Periodic minorants for the fluxonium potential 0.5φ² + 10 cos φ

A Josephson junction shunted by an inductor, at half a flux quantum, has H = 4n² + V in units of its charging energy, with V = 0.5φ² + 10 cos φ. Here n = −i d/dφ, and φ runs over the whole line. Bound the two lowest levels, E₀ and E₁.

Bounds, including those on π² and E₁ − E₀, are rounded outwards (lower ones down, upper ones up). Gaps come from the printed numbers.

Replacing the cosine by −10 leaves an oscillator of frequency √8, so E₀ ≥ −8.59 and E₁ ≥ −5.76. To do better, take a whole number M, put z = cos(φ/M), and keep the first J of the positive terms in φ² = M²[2(1 − z) + (1/3)(1 − z)² + (4/45)(1 − z)³ + …], for |φ| ≤ πM. Neumann cuts at ±πM only lower the levels, so in each parity the lesser of the inner level and the least V outside is a lower bound. With M = 2, V > 9.6 outside, as π² > 9.8, and J = 1 gives V ≥ 20z² − 4z − 6 inside. The inner problem's lowest even and odd states ψ have the sign of a factor G, so μₜ = ∫zᵗGψ dφ are moments of a positive measure (Handy and Bessis). Write (H − E)Gh(z) = GR, with primes for d/dz. Then ∫GRψ dφ = 0 is their recursion.
For E₀, with G = 1 and μ₀ = 1:
  R = (z² − 1)h″ + zh′ + (20z² − 4z − 6 − E)h
  20μₜ₊₂ − 4μₜ₊₁ + [(t² − 6) − E]μₜ − t(t − 1)μₜ₋₂ = 0
  μ₂ = 0.3 + 0.05E + 0.2μ₁
  μ₃ = 0.06 + 0.01E + 0.29μ₁ + 0.05Eμ₁
  μ₄ = (284 + 44E + 5E² + 156μ₁ + 40Eμ₁)/2000
At E = −2.2,
  h = −z⁶ + z⁵ + 3.6z⁴ − 2.1z³ − 5z² + 1.2z + 2.6
  h′ = −6z⁵ + 5z⁴ + 14.4z³ − 6.3z² − 10z + 1.2
  h″ = −30z⁴ + 20z³ + 43.2z² − 12.6z − 10
  R = −20z⁸ + 24z⁷ + 35.8z⁶ − 35.2z⁵ − 17.68z⁴ + 13.08z³ + 3z² − 1.16z + 0.12
R is positive for −1 < z < 1, with minimum 0.042 at z ≈ 0.122. As h > 0 too, the local energy E + R/h exceeds E, and E₀ > −2.2 (Barta).
For E₁, with G = sin(φ/4) and μ₀ = 1:
  R = (z² − 1)h″ + (2z + 1)h′ + (20z² − 4z − 5.75 − E)h
  20μₜ₊₂ − 4μₜ₊₁ + [0.25(4t² + 4t − 23) − E]μₜ + tμₜ₋₁ − t(t − 1)μₜ₋₂ = 0
  μ₂ = (23 + 4E + 16μ₁)/80
  μ₃ = (3 + 4E + 91μ₁ + 20Eμ₁)/400
  μ₄ = (3133 + 504E + 80E² − 1824μ₁ + 640Eμ₁)/32000
At E = −2.17,
  h = −z⁶ + 50z⁵ + 50z⁴ − 110z³ − 110z² + 81z + 83.6
  h′ = −6z⁵ + 250z⁴ + 200z³ − 330z² − 220z + 81
  h″ = −30z⁴ + 1000z³ + 600z² − 660z − 220
  R = −20z⁸ + 1004z⁷ + 761.58z⁶ − 1085z⁵ − 659z⁴ + 333.8z³ + 151.8z² − 22.38z + 1.712
R is positive for −1 < z < 1, with minimum 0.98 at z ≈ 0.0630. Also h > 0, so E₁ > −2.17.

The table has the best bounds found for other M and J too, each with an exactly checked h. Diagonalization guides the choice of M, E and the highest moment, and the times leave out the lower orders run first. The gap is from E₀'s lower bound to its best upper bound, which is given below, relative to E₁ − E₀ ≈ 0.0291.

M | J | highest moment in either parity | E₀ ≥ | E₁ ≥ | gap | seconds
2 | 1 | 12 | −2.04 | −2.02 | 29 | 0.2
2 | 2 | 12 | −1.47 | −1.44 | 9.3 | 0.2
3 | 1 | 16 | −1.58 | −1.56 | 13 | 0.3
3 | 3 | 20 | −1.212 | −1.183 | 0.44 | 0.4
4 | 4 | 32 | −1.19966 | −1.17061 | 0.013 | 1
5 | 8 | 40 | −1.199286074 | −1.17023196 | 2.7×10⁻⁶ | 3

For M = 3 and J = 3 the potential is 39.6z³ + 2.7z² − 43.2z + 10.9. Moments up to z⁴, z⁸, z¹², z¹⁶ and z²⁰ give E₀ ≥ −5.4, −2.4, −1.245, −1.214 and −1.212.

From above, a Gaussian of variance v, and φ times it, have the energies
  1/v + 0.5v + 10 exp(−0.5v)
  3/v + 1.5v + 10(1 − v) exp(−0.5v)

oscillator states of each parity | v | E₀ ≤ | E₁ ≤
1 | 3 | 4.07 | 1.04
4 | 0.7 | −1.183 | −1.16982
12 | 0.7 | −1.199285990 | −1.17023183
45 | 0.6 | −1.199285995 | −1.17023183

So the best bounds put the transition energy E₁ − E₀ in [0.029054035, 0.029054244].